6 to 62 fermions held together by a linear potential in two dimensions

N identical fermions move in the two-dimensional continuum at zero total momentum, with H = Σpᵢ²/2m + Σv(rᵢⱼ) over all pairs and v(r) = r. Units are ħ = m = 1. They have three spin states. Bound the bottom E of the spectrum when these hold 2 + 2 + 2, 5 + 5 + 5, 9 + 9 + 8 or 21 + 21 + 20 particles.

Bounds are rounded outwards (lower ones down, upper ones up), with each boson energy in the summary rounded up. Gaps come from the printed numbers.

Pairs. At zero total momentum H is the sum over pairs of ap² + v with a = 2/N (Hall–Post), so an even pair is above that operator's lowest even level, and an odd pair above its lowest odd one. Even pairs outnumber odd ones by at most Σ(column − row) over the Young diagram whose columns are the spin populations.
Stars. H is also half the sum, over each choice of a central particle, of the others moving independently around it in ap² + v with a = 1/(N − 1) (Lévy-Leblond). They must fill its levels by Pauli's rule. Let Fₙ be the sum of the lowest n states; labels such as 1p count the levels within a partial wave. A spin state with n particles then contributes [(N − n)Fₙ + nFₙ₋₁]/2.
Upper bounds come from determinants of oscillator orbitals, the lowest being exp(−r²/2s), filled in the order x, y, xx, xy, …. With Q quanta, their internal kinetic energy is (Q + (N − 1))/2s, and their potential energy is a sum of Talmi integrals Iₖ, the means of v in the densities r²ᵏ exp(−r²/2s). As v is concave in r², any tangent α + λr² lies above it, and that solvable problem bounds E from the same side (envelope theory).

N = 2 + 2 + 2. At a = 1/3 the even and odd levels are at least 1.204 and 1.991. The diagram gives 3, so at least 6 of the 15 pairs are odd, and E ≥ 9 × 1.204 + 6 × 1.991 ≥ 22.78. At a = 1/5 the lowest states are at or above 1.015 (1s) and 1.679 (1p ×2), so E ≥ 6 F₂ + 3 F₁ = 6 × 2.694 + 3 × 1.015 ≥ 19.20. The determinant has Q = 3 and ⟨H⟩ = 4/s + (33/4)I₀ + (9/2)I₁ + (9/4)I₂. At s = 0.48, I₀, I₁, … ≈ 0.86832, 1.3025, 1.6281, so ⟨H⟩ ≈ 8.333 + 16.688 and E ≤ 25.03. The tangent at r = 1.19 has α ≈ 0.5950 and λ ≈ 0.4202, so E ≤ 15α + 8√(12λ) ≤ 26.89.

N = 5 + 5 + 5. At a = 2/15 the even and odd levels are at least 0.887 and 1.467. The diagram gives −15, so at least 60 of the 105 pairs are odd, and E ≥ 45 × 0.887 + 60 × 1.467 ≥ 127.9. At a = 1/14 the lowest states are at or above 0.720 (1s), 1.191 (1p ×2), 1.522 (2s) and 1.583 (1d ×2), so E ≥ 15 F₅ + 7.5 F₄ = 15 × 6.207 + 7.5 × 4.624 ≥ 127.7. The determinant has Q = 18 and ⟨H⟩ = 16/s + (2043/64)I₀ + (723/16)I₁ + (105/32)I₂ + (243/16)I₃ + (603/64)I₄. At s = 0.291, I₀, I₁, … ≈ 0.6761, 1.014, 1.268, 1.479, 1.664, so ⟨H⟩ ≈ 55.0 + 109.7 and E ≤ 164.7. The tangent at r = 1.12 has α ≈ 0.5600 and λ ≈ 0.4464, so E ≤ 105α + 32√(30λ) ≤ 176.0.

N = 9 + 9 + 8. At a = 1/13 the even and odd levels are at least 0.738 and 1.221. The diagram gives −75, so at least 200 of the 325 pairs are odd, and E ≥ 125 × 0.738 + 200 × 1.221 ≥ 336.4. At a = 1/25 the lowest states are at or above 0.594 (1s), 0.982 (1p ×2), 1.255 (2s), 1.305 (1d ×2), 1.536 (2p ×2) and 1.593 (1f ×2), so E ≥ 17 F₉ + 18 F₈ + 4 F₇ = 17 × 11.088 + 18 × 9.495 + 4 × 7.959 ≥ 391.2. The determinant has Q = 48 and ⟨H⟩ ≈ 36.5/s + 711.24 √s. At s = 0.219, ⟨H⟩ ≈ 166.67 + 332.84 and E ≤ 499.6. The tangent at r = 1.09 has α ≈ 0.5450 and λ ≈ 0.4587, so E ≤ 325α + 73√(52λ) ≤ 533.7.

N = 21 + 21 + 20. At a = 1/31 the even and odd levels are at least 0.5530 and 0.9142. The diagram gives −549, so at least 1220 of the 1891 pairs are odd, and E ≥ 671 × 0.5530 + 1220 × 0.9142 ≥ 1486. At a = 1/61 the lowest states are at or above 0.4413 (1s), 0.7296 (1p ×2), 0.9323 (2s), 0.9697 (1d ×2), 1.1413 (2p ×2), 1.1833 (1f ×2), 1.3132 (3s), 1.3369 (2d ×2), 1.3791 (1g ×2), 1.4904 (3p ×2), 1.5205 (2f ×2) and 1.5619 (1h ×2), so E ≥ 41 F₂₁ + 42 F₂₀ + 10 F₁₉ = 41 × 25.3122 + 42 × 23.7503 + 10 × 22.1884 ≥ 2257. The determinant has Q = 205 and ⟨H⟩ ≈ 133/s + 5050.6 √s. At s = 0.141, ⟨H⟩ ≈ 943.3 + 1896.5 and E ≤ 2840. The tangent at r = 1.07 has α ≈ 0.5350 and λ ≈ 0.4673, so E ≤ 1891α + 266√(124λ) ≤ 3037.

Summary. The first bound puts every pair in the even level. The gap is between the best lower bound and the upper one, relative to the trial state's kinetic energy.
N | no Pauli rule | parity | stars | upper bound | gap
2 + 2 + 2 | 18.06 | 22.78 | 19.20 | 25.03 | 27% (parity)
5 + 5 + 5 | 93.1 | 127.9 | 127.7 | 164.7 | 67% (parity)
9 + 9 + 8 | 239.8 | 336.4 | 391.2 | 499.6 | 65% (stars)
21 + 21 + 20 | 1045 | 1486 | 2257 | 2840 | 62% (stars)
Subtracting the energy of a Gaussian state of as many bosons proves that antisymmetry costs at least 22.78 − 18.14 = 4.64 for N = 6, 127.9 − 93.6 = 34.3 for N = 15, 391.2 − 241.1 = 150.1 for N = 26 and 2257 − 1050 = 1207 for N = 62.